Weighted cluster bounds for the attractive Hubbard model on the staggered dimer ladder at n = 1/2

Spin-½ electrons move on an infinite one-dimensional lattice with sites A, B, C and D in each cell. Each cell's bonds, with the far end's cell offset in brackets, are of three types:
  α (strong legs): A–B, D–C(1), with t = 1
  β (weak legs): C–D, B–A(1), with t = 0.3
  γ (rungs): A–C, B–D, with t = 1
Each site has three bonds.

  H = −Σ_bonds t T_ij + Σ_sites U d_i,

with T_ij = Σ_σ (c†_iσ c_jσ + h.c.), n_i = n_i↑ + n_i↓ and d_i = n_i↑ n_i↓. Here U = −6. There are n = 1/2 electrons per site, or 2 per cell, and e is the ground-state energy per site. How well do clusters of 2 to 8 sites, and stars, bound e from below?

Bounds are rounded outwards (lower ones down, upper ones up), and levels are rounded down unless marked “about”; a tiny safety margin can shift even round values. Unless stated otherwise, gaps and percentages come from the printed numbers.

Single bonds. Sharing each site's terms equally among its bonds writes H − μ Σ n_i, with μ = −4.8, as a sum of two-site operators h.
  α, 2 per cell: h = −T_12 − 2(d_1 + d_2) + 1.6(n_1 + n_2). With N = 0 to 4 electrons the lowest levels are 0, 0.6, 2.2 − √5 ≥ −0.0361, 1.8 and 2.4.
  β, 2 per cell: h = −0.3 T_12 − 2(d_1 + d_2) + 1.6(n_1 + n_2). The levels are 0, 1.3, 2.2 − 0.2√34 ≥ 1.0338, 2.5 and 2.4.
  γ, 2 per cell: the same h as α.
A cell has ⟨Σ n_i⟩ = 2, so e ≥ [2 × (−0.0361) + 2 × (0) + 2 × (−0.0361) − 4.8 × 2]/4 = −2.4361.

Stars. Give each site its own terms, with μ = −3.2, and half of each of its bonds. Its neighbours then enter through a single orbital 2, with hopping ½√(Σt²).
  Σt² = 2 × 1² + 0.3², so h = −√0.5225 T_12 − 6 d_1 + 3.2 n_1, with lowest levels 0, 1.6 − 0.15√137 ≥ −0.1558, −0.4374, 1.8 − 0.05√993 ≥ 0.2244 and 0.4 for N = 0 to 4.
So e ≥ [4 × (−0.4374) − 3.2 × 2]/4 = −2.0374.

Upper bounds come from trial states. Uncorrelated sites, filled at random so as to minimize just the on-site terms, have energy −1.5. A BCS state (on-site pair amplitudes up to 0.39) gives e ≤ −1.7501. Matrix-product states of bond dimension 16, 40 and 100 give e ≤ −1.7973, −1.7980 and −1.7981. A gap is the distance from a lower bound to −1.7981, relative to the energy −1.5 + 1.7981 = 0.2981 gained over the uncorrelated sites.

Anderson's clusters. Averaging a ground state over the lattice's symmetries keeps its energy and gives equivalent terms equal means. All sites are equivalent. So if a cluster operator h has the same total coefficient, for each type of term, as one cell of H − μ Σ n_i, then 4e − 2μ = ⟨h⟩, which is at least the lowest level λ of h over all sectors of particle number and Sᶻ. Each bound has its own best μ, and a cluster's means refer to a mixture of the lowest states of h with the right density. Several clusters (I, II, …) may share h, and then their λ add. In equal sharing, each of them counts once for every symmetric copy that it has per cell. The table gives the lower bound on e when each total is shared equally, and when the shares are optimized. Sites are named by position, so B1 is site B of cell 1.
row | sites | shape | bonds | largest sector | equal weights | optimized | gap | seconds
(a) | A0 B0 C0; A0 C0 D0 | path; path | 1α 1γ; 1β 1γ | 9 | −2.2964 | −1.9730 | 59% | <0.1
(b) | A0 B0 C0 D0 | 4-ring | 1α 1β 2γ | 36 | −2.0956 | −1.9225 | 42% | <0.1
(c) | A0 B0 D0 A1 | star | 1α 1β 1γ | 36 | −2.2601 | −1.9057 | 36% | <0.1
(d) | A0 B0 C0 D0 C1 | 4-ring, one dangling site | 2α 1β 2γ | 100 | −1.9104 | −1.8461 | 16% | 0.1
(e) | A0 B0 C0 D0 A1 C1 | two 4-rings | 2α 2β 3γ | 400 | −1.9170 | −1.8198 | 7.3% | 0.2
(f) | A0 B0 C0 D0 A1 B1 C1 | two 4-rings, one dangling site | 3α 2β 3γ | 1225 | −1.8708 | −1.8140 | 5.3% | 1
(g) | A0 B0 C0 D0 A1 B1 C1 D1 | three 4-rings | 3α 3β 4γ | 4900 | −1.8807 | −1.8092 | 3.7% | 7
With equal weights (e) and (g) each lose to some smaller cluster. Optimized, (d) with 5 sites beats every equal-weight row. At equal size, optimized (c) beats (b) despite having fewer bonds.

Number the sites as listed, from 1. Row (a) has bonds α 12, γ 13 in I and β 23, γ 12 in II. Its optimized weights, at μ = −3.95, round to
  h on I = −2 T_12 − 1.62 T_13 − 14.61 d_1 − 3.45 d_2 − 0.81 d_3 + 8.8 n_1 + 2.55 n_2 + 1.07 n_3.
  h on II = −0.6 T_23 − 0.38 T_12 + 0.17 d_1 − 3.97 d_2 − 1.33 d_3 + 0.08 n_1 + 2.39 n_2 + 0.91 n_3.
With 0, 1, 2, … electrons the lowest levels are about 0.000, 0.64, 0.003, 1.08, 1.24, 5.11, 5.97 on I; 0.000, 0.007, 0.007, 0.14, 0.34, 1.28, 1.63 on II. The proved minima give e ≥ [−0.0001 − 0.0001 − 3.95 × 2]/4 ≥ −1.9751. A separate certificate, not shown, has less rounded coefficients, and its own minima over all particle numbers give −1.9730.

Row (d) has bonds α 12 45, β 34, γ 13 24. Its optimized weights, at μ = −3.42, round to
  h = −T_12 − T_45 − 0.6 T_34 − 0.37 T_13 − 1.63 T_24 − 2.95 d_1 − 7.88 d_2 − 1.28 d_3 − 11.86 d_4 − 0.03 d_5 + 1.7 n_1 + 4.5 n_2 + 0.67 n_3 + 6.61 n_4 + 0.2 n_5.
The levels are about 0.00, 0.004, −0.543, −0.43, −0.547, −0.30, −0.35, 0.48, 0.67, 2.96, 3.36. The proved minimum gives e ≥ [−0.5475 − 3.42 × 2]/4 ≥ −1.8469. A separate certificate with less rounded coefficients gives −1.8461.

Row (e) has bonds α 12 46, β 25 34, γ 13 24 56. Its optimized weights, at μ = −3.45, round to
  h = −2(T_12 + T_46)/2 − 0.6(T_25 + T_34)/2 − 0.53(T_13 + T_56)/2 − 1.47 T_24 − 5.67(d_1 + d_6)/2 − 18.02(d_2 + d_4)/2 − 0.31(d_3 + d_5)/2 + 3.34(n_1 + n_6)/2 + 10.19(n_2 + n_4)/2 + 0.27(n_3 + n_5)/2.
The levels are about 0.00, 0.02, −0.378, −0.31, −0.380, −0.19, −0.22, 0.04, 0.09, 1.09, 1.13, 3.43, 3.60. The proved minimum gives e ≥ [−0.3803 − 3.45 × 2]/4 ≥ −1.8201. A separate certificate with less rounded coefficients gives −1.8198.

Row (f) has bonds α 12 47 56, β 25 34, γ 13 24 57. In its certificate, at μ = −3.48, h is the sum over rows of the coefficient times the average of the operators.
operators | equal share | mean at equal shares (uncertified) | optimized coefficient, rounded
T_ij on α bonds, total −2:
  T_12 | 1/3 | 0.80 | −0.73
  T_47 | 1/3 | 0.54 | −0.96
  T_56 | 1/3 | 0.48 | −0.31
T_ij on β bonds, total −0.6:
  T_25 | 1/2 | 0.23 | −0.36
  T_34 | 1/2 | 0.23 | −0.24
T_ij on γ bonds, total −2:
  T_13 | 1/3 | 0.56 | −0.16
  T_24 | 1/3 | 0.61 | −1.18
  T_57 | 1/3 | 0.82 | −0.66
d_i, total −24:
  d_1 | 1/7 | 0.30 | −1.61
  d_2 | 1/7 | 0.23 | −7.07
  d_3 | 1/7 | 0.09 | −0.2
  d_4 | 1/7 | 0.16 | −7.37
  d_5 | 1/7 | 0.31 | −3.76
  d_6 | 1/7 | 0.06 | 0.08
  d_7 | 1/7 | 0.24 | −4.07
n_i, total 13.92:
  n_1 | 1/7 | 0.72 | 1
  n_2 | 1/7 | 0.60 | 4
  n_3 | 1/7 | 0.24 | 0.15
  n_4 | 1/7 | 0.44 | 4.2
  n_5 | 1/7 | 0.74 | 2.13
  n_6 | 1/7 | 0.17 | 0.04
  n_7 | 1/7 | 0.60 | 2.4
The levels are about 0.00, −0.01, −0.295, −0.296, −0.297, −0.25, −0.19, −0.06, 0.02, 0.48, 0.65, 1.57, 1.75, 3.65, 3.84. The proved minimum gives e ≥ [−0.2966 − 3.48 × 2]/4 ≥ −1.8142. A separate certificate with less rounded coefficients gives −1.8140. Equal weights let ⟨n_5⟩ exceed ⟨n_6⟩ by 0.57, and the optimum brings both to about 0.50.

Reweighting (f) gains 0.0568, or 78% of its gap at equal weights. By the unrounded bounds of separate runs, reweighting only n_i gives 28% of that gain, only d_i gives 24% and only T_ij gives 10%. Reweighting all but n_i gives 25%, all but d_i gives 30% and all but T_ij gives 64%.

The gap 0.0159 of (f) splits among the terms of H by the difference of their uncertified means:
term | coefficient per site | mean in the bound | in the best trial state | part of the gap
T_ij on α bonds | −0.5 | 0.54926 | 0.51894 | 0.01516
T_ij on β bonds | −0.15 | 0.24653 | 0.15503 | 0.01373
T_ij on γ bonds | −0.5 | 0.56907 | 0.54566 | 0.01171
d_i | −6 | 0.20297 | 0.20710 | −0.02478
These approximate parts add up to 0.01582.

Result: −1.8092 ≤ e ≤ −1.7981, a gap of 3.7%. The lower bound comes from row (g), by a separate certificate that is not shown. The best mean-field energy found, −1.7501, is too high by 0.0480 to 0.0591.